Ising model on the hcp lattice, with J₁, J₁′, J₃, W and h

The infinite hcp lattice consists of the integer points (x, y, z) with x − y ≡ 0 mod 3 for even z and x − y ≡ 1 mod 3 for odd z, with metric R² = x² + xy + y² + 2z². Each site has a spin σ = ±1, and H = Σ J σᵢσⱼ + Σ W σᵢσⱼσₖ − Σ h σᵢ, counting each pair once, with couplings labelled by symmetry class. W acts on every image of the equilateral triangle (0,0,0), (1,1,0), (−1,2,0) (1 per site).

class | R² | example | pairs per site
1 | 3 | (0,0,0) to (1,1,0), Δz = 0 | 3
1′ | 3 | (0,0,0) to (1,0,1), Δz = ±1 | 3
3 | 8 | (0,0,0) to (0,0,2) | 1

Bound the ground-state energy per site, E₀, for (J₁, J₁′, J₃, W, h) = (20, −21, −21, 9, 44), (3, 2, −1, 1, 19), (4, 2, 1, −1, 2), (5, 4, 2, 1, 2) and (3, 2, 1, −1, 27).

With spatial averages M = ⟨σ⟩, C = ⟨σᵢσⱼ⟩ and T = ⟨σᵢσⱼσₖ⟩, the energy per site is E = 3J₁C₁ + 3J₁′C₁′ + J₃C₃ + WT − hM. An inequality that holds in every state of a small cluster can be averaged over all the cluster's symmetry images. That makes it a linear constraint on these moments in any configuration, periodic or not. Below, a, b, c, … are the values on a cluster's sites, in order, and brackets give the classes of their pairs. Each step adds a constraint that the last optimum violates, and minimizes E again. The steps were picked from a wider search, with the final certificate known.

For (20, −21, −21, 9, 44), E = −44M + 60C₁ − 63C₁′ − 21C₃ + 9T. Term by term, E ≥ −197 at the moments (M, C₁, C₁′, C₃, T) = (1, −1, 1, 1, −1).
On the pair a (0,0,0), b (1,1,0) [in class 1], L₁ = ⟨(1−a)(1−b)⟩ = 1 − 2M + C₁ ≥ 0. It was −2 at the last optimum; now linear programming gives E ≥ −153 at (0, −1, 1, 1, −1).
On the equilateral triangle a (0,0,0), b (1,1,0), c (1,0,1) [ab in class 1; ac, bc in 1′], ⟨(a+b−c)²⟩ = 3 + 2C₁ − 4C₁′ ≥ 1, as the sum is odd, so L₂ = 1 + C₁ − 2C₁′ ≥ 0. It was −2; now E ≥ −90 at (0, −1, 0, 1, −1).
On (0,0,0), (1,1,0), (−1,2,0) [all pairs in class 1], (a+b+c)² ≥ 1 gives L₃ = 1 + 3C₁ ≥ 0. It was −2; now E ≥ −257/3 at (1/3, −1/3, 1/3, 1, −1).
On the regular tetrahedron a (2,−1,0), b (0,0,0), c (1,1,0), d (1,0,1) [ab, ac, bc in 1; ad, bd, cd in 1′], ⟨(a+b+c−d−1)²⟩ = 5 − 4M + 6C₁ − 6C₁′ ≥ 1, so L₄ = 2 − 2M + 3C₁ − 3C₁′ ≥ 0. It was −2/3; now E ≥ −77 at (1, 1, 1, 1, −1).
On (0,0,0), (1,1,0), (−1,2,0), add these lines, whose means follow the arrows:
  −(a + b + c) → −3M
  −(ab + ac + bc) → −3C₁
  3abc → 3T
Over 2³ states the least sum is −3, so L₅ = 1 − M − C₁ + T ≥ 0. It was −2; now E ≥ −503/7 at (1/7, −1/7, 3/7, 1, −1).
The certificate is E + 503/7 = (3/7)L₂ + (145/7)L₄ + (18/7)L₅ + 21(1 − C₃) + (45/7)(1 + T), in which no term is negative. From above, a search of periodic cells suggests σ = −1 only where 2x − 4y + 7z ≡ 0, 1, 2, 3, 6, 11 mod 14 (14-site cell). Per cell 24 of 42, 12 of 42 and 0 of 14 pairs are antiparallel, which matches the optimum, so E₀ = −503/7.
Relative to the ordering energy (a uniformly random configuration’s energy minus this one’s), 503/7, the gap went 174%, 113%, 25%, 19%, 7.2%, 0, and dropping one constraint reopens it to 0.48% (L₂), 19% (L₄) or 7.2% (L₅). For general couplings the multipliers are (−9J₁ − 15J₁′ − 3h)/7 on L₂, (6J₁ + 3J₁′ + 2h)/7 on L₄, (3h − 12J₁ − 6J₁′)/7 on L₅, −J₃ on (1 − C₃) and (12J₁ + 6J₁′ + 7W − 3h)/7 on (1 + T). Varying h alone, the proof holds for 38 ≤ h ≤ 45. Above 45 the structure is beaten by σ = −1 only where x ≡ 0 mod 3 (6-site cell), with moments (1/3, −1/3, 1/9, 1, −1).

For (3, 2, −1, 1, 19), E = −19M + 9C₁ + 6C₁′ − C₃ + T. With L₁ to L₅, E ≥ −52/3 at (1/3, −1/3, −1, 1, −1).
On (0,0,0), (1,0,1) [in class 1′], L₆ = ⟨(1−a)(1−b)⟩ = 1 − 2M + C₁′ ≥ 0. It was −2/3; now E ≥ −40/3 at (1/3, −1/3, −1/3, 1, −1).
On the sites of L₄, ⟨(a+b+c+d−1)²⟩ = 5 − 8M + 6C₁ + 6C₁′ ≥ 1, so L₇ = 2 − 4M + 3C₁ + 3C₁′ ≥ 0. It was −4/3; now E ≥ −11 at (1/2, 0, 0, 1, −1/2).
The certificate is E + 11 = (19/4)L₁ + L₅ + (3/4)L₆ + (7/4)L₇ + (1 − C₃). Take σ = −1 only at (0,0,0), (0,2,1), with periods (0,0,2), (2,2,0), (−2,4,0) (8-site cell, D0₁₉ order). Per cell 12 of 24, 12 of 24 and 0 of 8 pairs are antiparallel, which matches the optimum, so E₀ = −11.
Relative to the ordering energy, 11, the gap went 58%, 21%, 0, and dropping one constraint reopens it to 12% (L₁), 4.5% (L₅), 9.1% (L₆) or 21% (L₇). For general couplings the multipliers are (6J₁ − 18J₁′ − W + 3h)/8 on L₁, W on L₅, (6J₁′ + 3h − 18J₁ − 9W)/8 on L₆, (6J₁ + 6J₁′ + 3W − h)/8 on L₇ and −J₃ on (1 − C₃). Varying W alone, the proof holds for 0 ≤ W ≤ 5/3. Above 5/3 the structure is beaten by σ = −1 only where x ≡ 0 mod 3 (6-site cell), with moments (1/3, −1/3, 1/9, 1, −1).

For (4, 2, 1, −1, 2), E = −2M + 12C₁ + 6C₁′ + C₃ − T. With L₁ to L₇, E ≥ −11 at (−1/2, −1/3, −1, −1, 1).
On the sites of L₂, (a+b+c)² ≥ 1 gives L₈ = 1 + C₁ + 2C₁′ ≥ 0. It was −4/3; now E ≥ −8 at (0, −1/3, −1/3, −1, 1).
On (0,0,0), (1,0,1), (0,0,2) [ab, bc in 1′; ac in 3], (a+b+c)² ≥ 1 gives L₉ = 1 + 2C₁′ + C₃ ≥ 0. It was −2/3; now E ≥ −22/3 at (0, −1/3, −1/3, −1/3, 1).
On (0,0,0), (1,1,0), (−1,2,0) [all pairs in class 1; abc in T], L₁₀ = ⟨(1−a)(1−b)(1−c)⟩ = 1 − 3M + 3C₁ − T ≥ 0. It was −1; now E ≥ −20/3 at (−1/3, −1/3, −1/3, −1/3, 1).
On the sites of L₄, ⟨(a+b+c+d+1)²⟩ = 5 + 8M + 6C₁ + 6C₁′ ≥ 1, so L₁₁ = 2 + 4M + 3C₁ + 3C₁′ ≥ 0. It was −4/3; now E ≥ −19/3 at (0, −1/3, −1/3, −1/3, 0).
On the triangular bipyramid a (1,0,−1), b (2,−1,0), c (0,0,0), d (1,1,0), e (1,0,1) [bc, bd, cd in 1; ab, ac, ad, be, ce, de in 1′; ae in 3], ⟨(a+b+c+d+e)²⟩ = 5 + 6C₁ + 12C₁′ + 2C₃ ≥ 1, so L₁₂ = 2 + 3C₁ + 6C₁′ + C₃ ≥ 0. It was −4/3; now E ≥ −21/4 at (−1/4, −1/3, 0, −1, 3/4).
On (0,0,0), (0,0,2) [in class 3], L₁₃ = ⟨(1+a)(1+b)⟩ = 1 + 2M + C₃ ≥ 0. It was −1/2; now E ≥ −26/5 at (−1/5, −1/3, −1/15, −3/5, 3/5).
The certificate is E + 26/5 = (19/10)L₃ + L₁₀ + (1/5)L₁₁ + (9/10)L₁₂ + (1/10)L₁₃. Take σ = +1 only where 2x − z ≡ 0, 1 mod 5 (10-site cell). Per cell 20 of 30, 16 of 30 and 8 of 10 pairs are antiparallel, which matches the optimum, so E₀ = −26/5.
Relative to the ordering energy, 26/5, the gap went 112%, 54%, 41%, 28%, 22%, 0.96%, 0, and dropping one constraint reopens it to 35% (L₃), 25% (L₁₀), 2.6% (L₁₁), 22% (L₁₂) or 0.96% (L₁₃). The simpler choice of σ = −1 only where x + y ≡ 0 mod 2 (4-site cell, B19 order) has moments (0, −1/3, −1/3, 1, 0), so the certificate's nonzero term is L₁₃ = 2, and it lies (1/10)·2 = 1/5 above the lower bound.

For (5, 4, 2, 1, 2), E = −2M + 15C₁ + 12C₁′ + 2C₃ + T. With L₁ to L₁₃, E ≥ −17/2 at (1/4, −1/3, 0, −1, −1).
On the sites of L₁₃, L₁₄ = ⟨(1−a)(1−b)⟩ = 1 − 2M + C₃ ≥ 0. It was −1/2; now E ≥ −42/5 at (1/5, −1/3, −1/15, −3/5, −1).
On the sites of L₁₀, L₁₅ = ⟨(1+a)(1+b)(1+c)⟩ = 1 + 3M + 3C₁ + T ≥ 0. It was −2/5; now E ≥ −8 at (1/5, −1/3, −1/15, −3/5, −3/5).
The certificate is E + 8 = (3/2)L₃ + L₇ + (3/2)L₁₂ + (1/2)L₁₄ + L₁₅. Take σ = −1 only where 2x − z ≡ 0, 1 mod 5 (10-site cell). Per cell 20 of 30, 16 of 30 and 8 of 10 pairs are antiparallel, which matches the optimum, so E₀ = −8.
Relative to the ordering energy, 8, the gap went 6.3%, 5.0%, 0, and dropping one constraint reopens it to 8.3% (L₇), 21% (L₁₂), 3.1% (L₁₄) or 5.0% (L₁₅). Dropping just L₃ costs nothing. As C₁′ = −1/15 − (1/5)L₃ + (1/15)L₇ + (2/15)L₁₂ − (2/15)L₁₄, any configuration within ε of E₀ has −1/15 − (4/15)ε ≤ C₁′ ≤ −1/15 + (4/45)ε.

For (3, 2, 1, −1, 27), E = −27M + 9C₁ + 6C₁′ + C₃ − T. With L₁ to L₁₅, E ≥ −13 at (1/2, 0, 0, 0, −1/2).
On the sites of L₁₂, ⟨(a+b+c+d+e−2)²⟩ = 9 − 20M + 6C₁ + 12C₁′ + 2C₃ ≥ 1, so L₁₆ = 4 − 10M + 3C₁ + 6C₁′ + C₃ ≥ 0. It was −1; now E ≥ −64/5 at (3/5, 1/5, 1/5, 1/5, −1/5).
The certificate is E + 64/5 = (27/10)L₅ + (24/5)L₆ + (37/10)L₁₀ + (4/5)L₁₄ + (1/5)L₁₆. Take σ = −1 only where 2x − z ≡ 0 mod 5 (10-site cell). Per cell 12 of 30, 12 of 30 and 4 of 10 pairs are antiparallel, which matches the optimum, so E₀ = −64/5.
Relative to the ordering energy, 64/5, the gap went 1.6%, 0, and dropping one constraint reopens it to 25% (L₆), 9.4% (L₁₀), 9.4% (L₁₄) or 1.6% (L₁₆). Dropping just L₅ costs nothing. The simpler choice of σ = −1 only where 2x − z ≡ 0 mod 6 (6-site cell) has moments (2/3, 1/3, 1/3, 1/3, 0), so the certificate's nonzero term is L₁₆ = 2/3, and it lies (1/5)·(2/3) = 2/15 above the lower bound.

The searches whose results were kept took 0.9 s.